Rabi model with a Kerr term: lowest level of a sector

A doublet (σz = ±1, σ₊ = σ₋† = |↑⟩⟨↓|) couples to an untruncated oscillator a. In units of a's quantum,
H = a†a + σz + 0.25a†²a² + 0.2(a + a†)(σ₊ + σ₋).
Enclose the lowest energy E among the states that H connects to |0,↑⟩ (no quanta).

Bounds are rounded outwards (lower ones down, upper ones up). Gaps, misses and percentage errors come from the printed numbers.

aσ₋ annihilates |0,↑⟩, and a†σ₋ and a†σ₊ alternately generate |0,↑⟩, |1,↓⟩, |2,↑⟩, |3,↓⟩, |4,↑⟩, …. In this chain d(n) = ⟨n|H|n⟩ and β(n) = ⟨n−1|H|n⟩², counting sites from 0.
|2j,↑⟩: d(2j) = 2j + 1 + 0.25(2j)(2j−1) = j² + 1.5j + 1, β(2j) = 0.04(2j).
|2j+1,↓⟩: d(2j+1) = (2j+1) − 1 + 0.25(2j+1)(2j) = j² + 2.5j, β(2j+1) = 0.04(2j+1).
Thus d = 1, 0, 3.5, 3.5, 8, 9, 14.5, 16.5, … and β = 0, 0.04, 0.08, 0.12, 0.16, 0.2, 0.24, 0.28, ….

For any weight q > 0, a link can lower the energy by at most qψ(n)² + (β/q)ψ(n−1)², by a completed square. So H ≥ diag R, with R(n) = d(n) − q(n) − β(n+1)/q(n+1) and q(0) = 0. The weights q(2j) = 1.25(2j) and q(2j+1) = 0.04(2j+1) give
R(2j) = j² + 1.5j + 1 − 1.25(2j) − 1 = j² − j,
R(2j+1) = j² + 2.5j − 0.04(2j+1) − 0.032 = j² + 2.42j − 0.072.
So R = 0, −0.072, 0, 3.348, 2, … and E ≥ R(1) = −0.072.

Now keep sites 0 to 3 exact. For the tail, q(2j) = 2j and q(2j+1) = 2j+1 give
R(2j) = j² + 1.5j + 1 − 2j − 0.04 = j² − 0.5j + 0.96,
R(2j+1) = j² + 2.5j − (2j+1) − 0.04 = j² + 0.5j − 1.04.
Beyond site 3, R(n) ≥ R(4) = 3.96 ≥ x = −0.0605, so there the pivots of H − x, eliminated inwards by p(n) = d(n) − x − β(n+1)/p(n+1), are at least q(n). From q(4) = 4, rounding down:
p(3): 3.5605 − 0.16/4 → 3.5205
p(2): 3.5605 − 0.12/3.5205 → 3.5264
p(1): 0.0605 − 0.08/3.5264 → 0.0378
p(0): 1.0605 − 0.04/0.0378 → 0.0022
All are positive, so E ≥ −0.0605. The state ψ = (19, −100, 8, −1) has Σψ² = 10426 and Σdψ² = 361 + 224 + 3.5 = 588.5, and the links subtract 2(1900√0.04 + 800√0.08 + 8√0.12) ≥ 1218, so ⟨H⟩ ≤ (588.5 − 1218)/10426 ≤ −0.0603.

The coupling lowers the level by S = d(1) − E ≈ 0.0604. Each row is a separate certificate, whose pivots keep more digits than the worked ones.
last site kept | lower (pivots) | upper (chain cut there) | gap/S | time
1 | −0.078 | −0.038 | 0.66 | 3 ms
2 | −0.06045 | −0.06019 | 0.0043 | 3 ms
3 | −0.0604079 | −0.0604055 | 4.0e-5 | 3 ms
4 | −0.0604066771 | −0.0604066711 | 9.9e-8 | 3 ms

The bound −0.072 misses by 19% of S, of which 27% is ⟨R⟩ − R(1) and 73% the dropped squares. Uncertified, ⟨a†a⟩ ≈ 0.972 and ⟨σz⟩ ≈ −0.919.

Second-order perturbation theory about site 1 gives 0 − 0.04/1 − 0.08/3.5 ≈ −0.0629, which is too low by 4.1% of S. Without the even links (rotating-wave approximation) the lowest level is in the pair |0,↑⟩, |1,↓⟩, at 0.5 − √(0.5² + 0.04) ≈ −0.0385, which is too high by 36% of S.

With the couplings scaled by λ, new round weights, and the miss and S taken from each row's upper bound:
λ | bound from the least R | E | its miss/S
0.25 | −0.004500 | [−0.003919, −0.003918] | 15%
0.5 | −0.01800 | [−0.01555, −0.01554] | 16%
1.5 | −0.1520 | [−0.1303, −0.1302] | 17%
2 | −0.2800 | [−0.2203, −0.2202] | 27%
3 | −0.5380 | [−0.4458, −0.4457] | 21%